Counting the bound states of the Buckingham polarization potential

In the continuum in three dimensions, H = −∇² + V(r) (ħ = 1, mass ½), with V(r) = −400/(1 + r²)². For E = 0, −70 and −160, limit the number N(ℓ) of levels below E with angular momentum ℓ, and the total Σ(2ℓ + 1)N(ℓ).

Limits and their constants are rounded outwards to the digits shown (lower ones down, upper ones up), before being turned into whole counts; bounds on q may have an extra margin. The tables' limits and the percentages come from the printed numbers.

In t = ln r, N(ℓ) counts the levels of −d²/dt² − q below −λ², where λ = ℓ + ½ and q = r²(E − V). At E = 0, q = 400r²/(1 + r²)², which peaks at r ≈ 1.0. As q ≤ 100.01 ≤ 10.5², only ℓ ≤ 9 can count (Hardy). Each nodal interval needs its own share of ∫q₊^p dt, where q₊ = max(q, 0) (Bargmann for p = 1, otherwise Glaser–Martin–Grosse–Thirring):
∫q₊ dt = 200, times 1/2, gives N ≤ 100.0/λ
∫q₊² dt = 40000/3 ≈ 13333, times 3/16, gives N ≤ 2500/λ³
∫q₊⁴ dt = 640000000/7 ≈ 9.1429×10⁷, times 945/8192, gives N ≤ 10550000/λ⁷
∫√q₊ dt = 10π ≈ 31.416, times 2/π, gives N ≤ 20.01, as V is monotonic (Calogero–Cohn)
Solvable wells in t, with y ∝ r^b, give both limits. Pöschl and Teller's c + Ay/(1 + y)² has ⌈(√(A + b²/4) − 2√(λ² − c))/b − ½⌉ levels. A negative count means none. Interval arithmetic proves:
(a) Aimed at ℓ = 0, y = r² allows q ≥ 400y/(1 + y)², so N ≥ ⌈9.512 − λ⌉.
(b) Aimed at ℓ = 0, y = r² allows q ≤ 400y/(1 + y)², so N ≤ ⌈9.513 − λ⌉.
The table has the three integral limits that depend on λ, which are to be rounded down, and the lettered ones, which are to be rounded up. Then come the range that all the limits prove, Calogero and Cohn's included, and the true N from a validated node count.
ℓ | p=1 | p=2 | p=4 | (a) | (b) | proved | N
0 | 200 | 20000 | 1360000000 | 9.01 | 9.02 | 10 | 10
1 | 66.7 | 741 | 618000 | 8.01 | 8.02 | 9 | 9
2 | 40.0 | 160 | 17300 | 7.01 | 7.02 | 8 | 8
3 | 28.6 | 58.4 | 1640 | 6.01 | 6.02 | 7 | 7
4 | 22.3 | 27.5 | 283 | 5.01 | 5.02 | 6 | 6
5 | 18.2 | 15.1 | 69.3 | 4.01 | 4.02 | 5 | 5
6 | 15.4 | 9.11 | 21.6 | 3.01 | 3.02 | 4 | 4
7 | 13.4 | 5.93 | 7.91 | 2.01 | 2.02 | 3 | 3
8 | 11.8 | 4.08 | 3.30 | 1.01 | 1.02 | 2 | 2
9 | 10.6 | 2.92 | 1.52 | 0.01 | 0.02 | 1 | 1
The total is exactly 10 + 27 + 40 + 49 + 54 + 55 + 52 + 45 + 34 + 19 = 385. For ℓ ≤ 9, Bargmann alone allows 1957, and all the integrals 927. Numerically, as λ rises from ½, N drops at λ ≈ 0.51249, 1.51249, 2.51249, 3.51249, 4.51249, 5.51249, 6.51249, 7.51249, 8.51249 and 9.51249. These have Σλ ≈ 50.12490 and Σλ³ ≈ 2499.982, which are 50% and 99.999% of their Lieb–Thirring limits, 100.0 and 2500.

At E = −70, q = 400r²/(1 + r²)² − 70r², which peaks at r ≈ 0.68 and vanishes at 1.18. As q ≤ 54.13 ≤ 7.5², only ℓ ≤ 6 can count. The integrals are about 67.668, 2539.1, 5230300 and 13.726, so N ≤ 33.84/λ, 476.1/λ³, 603400/λ⁷ and 8.74.
Morse's c + A(2y − y²) has ⌈(√A − √(λ² − c))/|b| − ½⌉ levels.
(a) Aimed at ℓ = 4, y = (r/0.68)^(5/4) allows q ≥ −20.25 + 74(2y − y²), so N ≥ ⌈6.381 − 4√(λ² + 20.25)/5⌉.
(b) Aimed at ℓ = 0, y = (r/0.71)^(3/2) allows q ≥ −3.26 + 55(2y − y²), so N ≥ ⌈4.444 − 2√(λ² + 3.26)/3⌉.
(c) Aimed at ℓ = 4, y = (r/0.62)³ allows q ≤ 6.17 + 204y/(1 + y)², so N ≤ ⌈4.288 − 2√(λ² − 6.17)/3⌉ for λ² > 6.17.
(d) Aimed at ℓ = 0, y = (r/0.54)^(5/2) allows q ≤ 0.16 + 256y/(1 + y)², so N ≤ ⌈5.920 − 4√(λ² − 0.16)/5⌉.
ℓ | p=1 | p=2 | p=4 | (a) | (b) | (c) | (d) | proved | N
0 | 67.7 | 3810 | 77300000 | 2.75 | 3.19 | none | 5.68 | 4–6 | 4
1 | 22.6 | 142 | 35400 | 2.58 | 2.87 | none | 4.77 | 3–5 | 4
2 | 13.6 | 30.5 | 989 | 2.26 | 2.38 | 4.10 | 3.95 | 3–4 | 3
3 | 9.67 | 11.2 | 93.8 | 1.82 | 1.81 | 2.65 | 3.14 | 2–3 | 2
4 | 7.52 | 5.23 | 16.2 | 1.28 | 1.21 | 1.79 | 2.34 | 2 | 2
5 | 6.16 | 2.87 | 3.97 | 0.69 | 0.58 | 1.02 | 1.54 | 1–2 | 1
6 | 5.21 | 1.74 | 1.24 | 0.05 | −0.06 | 0.29 | 0.73 | 1 | 1
The total, 87, is bracketed by 4 + 9 + 15 + 14 + 18 + 11 + 13 = 84 and 6 + 15 + 20 + 21 + 18 + 22 + 13 = 115.

At E = −160, q = 80r²(5/(1 + r²)² − 2), which peaks at r ≈ 0.49 and vanishes at 0.762. As q ≤ 24.04 ≤ 5.5², only ℓ ≤ 4 can count. The integrals are about 27.018, 442.49, 177820 and 8.4175, so N ≤ 13.51/λ, 82.97/λ³, 20520/λ⁷ and 5.36.
(a) Aimed at ℓ = 3, y = (r/0.49)^(3/2) allows q ≥ −6.01 + 30(2y − y²), so N ≥ ⌈3.151 − 2√(λ² + 6.01)/3⌉.
(b) Aimed at ℓ = 0, y = (r/0.49)² allows q ≥ 24(2y − y²), so N ≥ ⌈1.949 − λ/2⌉.
(c) Aimed at ℓ = 3, y = (r/0.45)⁴ allows q ≤ 5.94 + 80y/(1 + y)², so N ≤ ⌈1.792 − √(λ² − 5.94)/2⌉ for λ² > 5.94.
(d) Aimed at ℓ = 0, y = (r/0.42)^(5/2) allows q ≤ 0.1 + 104y/(1 + y)², so N ≤ ⌈3.610 − 4√(λ² − 0.1)/5⌉.
ℓ | p=1 | p=2 | p=4 | (a) | (b) | (c) | (d) | proved | N
0 | 27.1 | 664 | 2630000 | 1.48 | 1.69 | none | 3.31 | 2–4 | 2
1 | 9.01 | 24.6 | 1210 | 1.23 | 1.19 | none | 2.44 | 2–3 | 2
2 | 5.41 | 5.32 | 33.7 | 0.81 | 0.69 | 1.52 | 1.63 | 1–2 | 1
3 | 3.86 | 1.94 | 3.19 | 0.30 | 0.19 | 0.54 | 0.83 | 1 | 1
4 | 3.01 | 0.92 | 0.55 | −0.27 | −0.31 | −0.09 | 0.02 | 0 | 0
The total, 20, is bracketed by 2 + 6 + 5 + 7 = 20 and 4 + 9 + 10 + 7 = 30.